A strict-correlation bound on the ground state of three electrons hopping on 10 sites of a square lattice

A finite lattice model has three spin-polarized electrons, at most one per site. The sites are A (0,0), B (1,0), C (0,1), D (1,1), E (2,1), F (0,2), G (1,2), H (2,2), J (0,3), K (1,3):

  A B
  C D E
  F G H
  J K

The Coulomb pair energy 120/r is rounded to w = 120, 85, 60, 54, 42, 40, 38 at squared distances r² = 1, 2, 4, 5, 8, 9, 10. An attraction −w to G (−170 on the site itself) gives the rounded site energies v = A −54, B −60, C −85, D −120, E −85, F −120, G −170, H −120, J −85, K −120. With n_i counting the particles on site i, the Hamiltonian is Ĥ = T + Σ v_i n_i + W, where W is the total repulsion and T hops with amplitude −t = −50 along the bonds AB, AC, BD, CD, CF, DE, DG, EH, FG, FJ, GH, GK, JK. E₀ is its lowest eigenvalue.

Bounds are rounded outwards (lower ones down, upper ones up). Gaps come from the printed numbers.

The pair energies are
    B   C   D   E   F   G   H   J   K
A 120 120  85  54  60  54  42  40  38
B      85 120  85  54  60  54  38  40
C         120  60 120  85  54  60  54
D             120  85 120  85  54  60
E                  54  85 120  42  54
F                     120  60 120  85
G                         120  85 120
H                              54  85
J                                 120

Upper bounds. Without hopping, a best configuration (list of occupied sites) is AFH, with repulsion 60 + 42 + 60 = 162 and site energy −294, so E₀ ≤ −132. A trial vector from diagonalizing 120 states gives E₀ ≤ −397.67, with ⟨n⟩ = A 0.29, B 0.22, C 0.28, D 0.26, E 0.24, F 0.25, G 0.34, H 0.46, J 0.34, K 0.32. Gaps are relative to the 265.67 that hopping gains.

Lower bounds. For any potential u, Ĥ = (T + Σ (v_i + u_i) n_i) + (W − Σ u_i n_i). The first part describes free fermions, and is at least the sum of its lowest filled levels, which are rounded down here. The second is classical, and is at least its minimum over the 120 configurations.
1. Take u = 0. The filled levels sum to −269.30 − 183.10 − 170.56 = −622.96. The classical minimum is 136, at AEJ (tied with AHJ). So E₀ ≥ −486.96 (gap 34%).
2. Take u = −v, which leaves bare hopping. The filled levels sum to −142.25 − 83.83 − 68.69 = −294.77. The classical minimum is 162 − 294 = −132, at AFH (tied with AGK, BFH, BGJ, CHK, DHJ and EFK). So E₀ ≥ −426.77 (gap 11%).
3. Take the mean field of the trial occupations, Σ_{j≠i} w_ij ⟨n_j⟩, rounded and shifted: u = (0, 21, 47, 78, 38, 60, 83, 17, 9, 31). The filled levels sum to −210.41 − 146.41 − 138.39 = −495.21. The classical minimum is 168 − 116 = 52, at CEK. So E₀ ≥ −443.21 (gap 17%).
4. Maximize over u, which is Kohn–Sham theory with the strictly correlated functional, and round: u = (0, 4, 37, 68, 16, 39, 93, 39, 2, 31). The filled levels sum to −212.17 − 153.57 − 137.87 = −503.61. The classical minimum is 183 − 99 = 84, at ADK (tied with 9 others). So E₀ ≥ −419.61 (gap 8.3%).

Before u is rounded, mixtures of the free ground states and of the classical minima share one density, A 0.26, B 0.22, C 0.28, D 0.29, E 0.29, F 0.30, G 0.33, H 0.40, J 0.34, K 0.30 (uncertified; rounding makes them total 3.01). The determinant of the filled levels is itself a trial state, with energy at most −393.6. The gap of 21.94 has two sources: the trial vector lies 3.22 above step 4's sum of levels and 18.72 above its classical minimum. Eight of the vector's likeliest configurations are
configuration | repulsion W | Σu | W − Σu above its minimum | probability
CHK | 54 + 54 + 85 = 193 | 107 | 2 | 0.040
CHJ | 54 + 60 + 54 = 168 | 78 | 6 | 0.038
DHJ | 85 + 54 + 54 = 193 | 109 | 0 | 0.037
AHJ | 42 + 40 + 54 = 136 | 41 | 11 | 0.034
AHK | 42 + 38 + 85 = 165 | 70 | 11 | 0.032
AGJ | 54 + 40 + 85 = 179 | 95 | 0 | 0.030
DHK | 85 + 60 + 85 = 230 | 138 | 8 | 0.030
BHJ | 54 + 38 + 54 = 146 | 45 | 17 | 0.030

Changing the hopping, with u optimized anew and each gap relative to that hopping's gain:
t | E₀ ≥, with u = 0 | E₀ ≥, best u | E₀ ≤ | gap
2 | −274.8 | −142.94 | −137.20 | 110%
8 | −285.7 | −175.91 | −164.31 | 36%
20 | −331.2 | −244.95 | −227.62 | 18%
50 | −487.0 | −419.61 | −397.67 | 8.3%
80 | −657.1 | −595.48 | −571.93 | 5.4%
200 | −1357.4 | −1300.77 | −1276.08 | 2.2%